Three lower bounds compared for a linear-plus-quadratic potential in two dimensions

(a) A particle in two dimensions has H = −∇² + V with V = 4r² + r/4 (ħ²/2m = 1). E₀ is its lowest energy with angular momentum ℓ = 2. Bound E₀ by a solvable potential, by a factorization and by Temple's inequality.
(b) As in (a), with V = 4r² + 9r.

Bounds are rounded outwards (lower ones down, upper ones up), and energy variances are rounded up. Gaps, percentages and ratios of misses come from the rounded numbers as printed.

(a) Writing ψ = r²e^(2iθ)f(r) makes f a radial function in 6 dimensions, with ∇²f = f″ + 5f′/r and weight r⁵.

The isotonic potential V₀ = 4r² − 119/(900r²) has levels eₙ = 2(4n + 89/15). Since
  r²(V − V₀ − 19/50) = r³/4 − 19r²/50 + 119/900 = (r − 1)²(r/4 + 87/800) + (9/800)(r − 13/9)² ≥ 0
min–max gives E₀ ≥ 178/15 + 19/50 = 1837/150.

For real W(r), integrating ‖f′ + Wf‖² by parts gives H = A†A + U, with A = d/dr + W and U = V + div W − W², where div W = W′ + 5W/r (it is enough to treat f that vanish near r = 0). As A†A ≥ 0, E₀ ≥ inf U, and a number lies under U if the difference can be written with no negative term. With W = br + a, U = (4 − b²)r² + (1/4 − 2ab)r + 6b − a² + 5a/r, and inf U is largest near a = 0.0310 and b = 2.00. For W = 2r + 1/30,
  div W = 12 + 1/(6r) and W² = 4r² + 2r/15 + 1/900
  U = 7r/60 + 10799/900 + 1/(6r)
  r(U − 3683/300) = 7r²/60 − 5r/18 + 1/6 = (7/60)(r − 25/21)² + 1/756 ≥ 0
so E₀ ≥ 3683/300 > 12.276.

Let E₁ be the next level in this sector. The harmonic potential V₀ = 4r² has levels eₙ = 2(4n + 6). Since
  V − V₀ = r/4 ≥ 0
min–max gives E₁ ≥ 20. If E₁ ≥ ρ, then (H − E₀)(H − ρ) ≥ 0, so a state of mean energy η < ρ and variance σ² gives Temple's bounds η − σ²/(ρ − η) ≤ E₀ ≤ η.

For f = φ = r² e^(−4r), (H + 16)f = (4r² + r/4 + 36/r − 12/r²)φ. Averaging over the normalized φ², ⟨rⁿ⁺¹⟩/⟨rⁿ⟩ = (n + 10)/8, so ⟨1/r⁴⟩ = 256/189, ⟨1/r³⟩ = 64/63, ⟨1/r²⟩ = 8/9, ⟨1/r⟩ = 8/9, ⟨r⟩ = 5/4, ⟨r²⟩ = 55/32, ⟨r³⟩ = 165/64 and ⟨r⁴⟩ = 2145/512. Then
  (f, (H + 16)f) = ⟨4r² + r/4 + 36/r − 12/r²⟩ = 55/8 + 5/16 + 32 − 32/3 = 1369/48
  ‖(H + 16)f‖² = ⟨16r⁴ + 2r³ + r²/16 + 288r − 78 − 6/r + 1296/r² − 864/r³ + 144/r⁴⟩ = 2145/32 + 165/32 + 55/512 + 360 − 78 − 16/3 + 1152 − 6144/7 + 4096/21 = 418967/512
so η = −16 + 1369/48 = 601/48 and σ² = 418967/512 − (1369/48)² < 4.86. Thus E₀ ≥ 601/48 − 4.86/(20 − 601/48) > 11.871.

So 12.276 ≤ E₀ ≤ 12.521, a gap of 2.0% of the height above the bottom of the well. Numerically (uncertified) E₀ ≈ 12.2928. On the same scale the lower bounds 12.246, 12.276 and 11.871 miss it by 0.38%, 0.14% and 3.4%, and the upper by 1.9%. Here the factorization comes 0.0468/0.0168 ≈ 2.8 times closer than the solvable potential.

(b) The isotonic potential V₀ = 4r² − 3/r² has levels eₙ = 2(4n + 4). Since
  r²(V − V₀ − 35/3) = 9r³ − 35r²/3 + 3 = 9r(r − 5/6)² + (10/3)(r − 15/16)² + 9/128 ≥ 0
min–max gives E₀ ≥ 8 + 35/3 = 59/3.

With W = br + a, U = (4 − b²)r² + (9 − 2ab)r + 6b − a² + 5a/r, and inf U is largest near a = 0.902 and b = 2.00. For W = 2r + 1,
  div W = 12 + 5/r and W² = 4r² + 4r + 1
  U = 5r + 11 + 5/r
  r(U − 21) = 5r² − 10r + 5 = 5(r − 1)² ≥ 0
so E₀ ≥ 21.

With the same comparison to V₀ = 4r² − 3/r², min–max gives E₁ ≥ 16 + 35/3 = 83/3.

For f = φ = r e^(−4r), (H + 16)f = (4r² + 9r + 28/r − 5/r²)φ. Averaging over the normalized φ², ⟨rⁿ⁺¹⟩/⟨rⁿ⟩ = (n + 8)/8, so ⟨1/r⁴⟩ = 512/105, ⟨1/r³⟩ = 256/105, ⟨1/r²⟩ = 32/21, ⟨1/r⟩ = 8/7, ⟨r⟩ = 1, ⟨r²⟩ = 9/8, ⟨r³⟩ = 45/32 and ⟨r⁴⟩ = 495/256. Then
  (f, (H + 16)f) = ⟨4r² + 9r + 28/r − 5/r²⟩ = 9/2 + 9 + 32 − 160/21 = 1591/42
  ‖(H + 16)f‖² = ⟨16r⁴ + 72r³ + 81r² + 224r + 464 − 90/r + 784/r² − 280/r³ + 25/r⁴⟩ = 495/16 + 405/4 + 729/8 + 224 + 464 − 720/7 + 3584/3 − 2048/3 + 2560/21 = 484633/336
so η = −16 + 1591/42 = 919/42 and σ² = 484633/336 − (1591/42)² < 7.4. Thus E₀ ≥ 919/42 − 7.4/(83/3 − 919/42) = 116813/5670 > 20.60.

So 21.00 ≤ E₀ ≤ 21.89, a gap of 4.1% of the height above the bottom of the well. Numerically (uncertified) E₀ ≈ 21.608. On the same scale the lower bounds 19.66, 21.00 and 20.60 miss it by 9.0%, 2.8% and 4.7%, and the upper by 1.3%. Here the factorization comes 1.008/0.608 ≈ 1.7 times closer than Temple's inequality.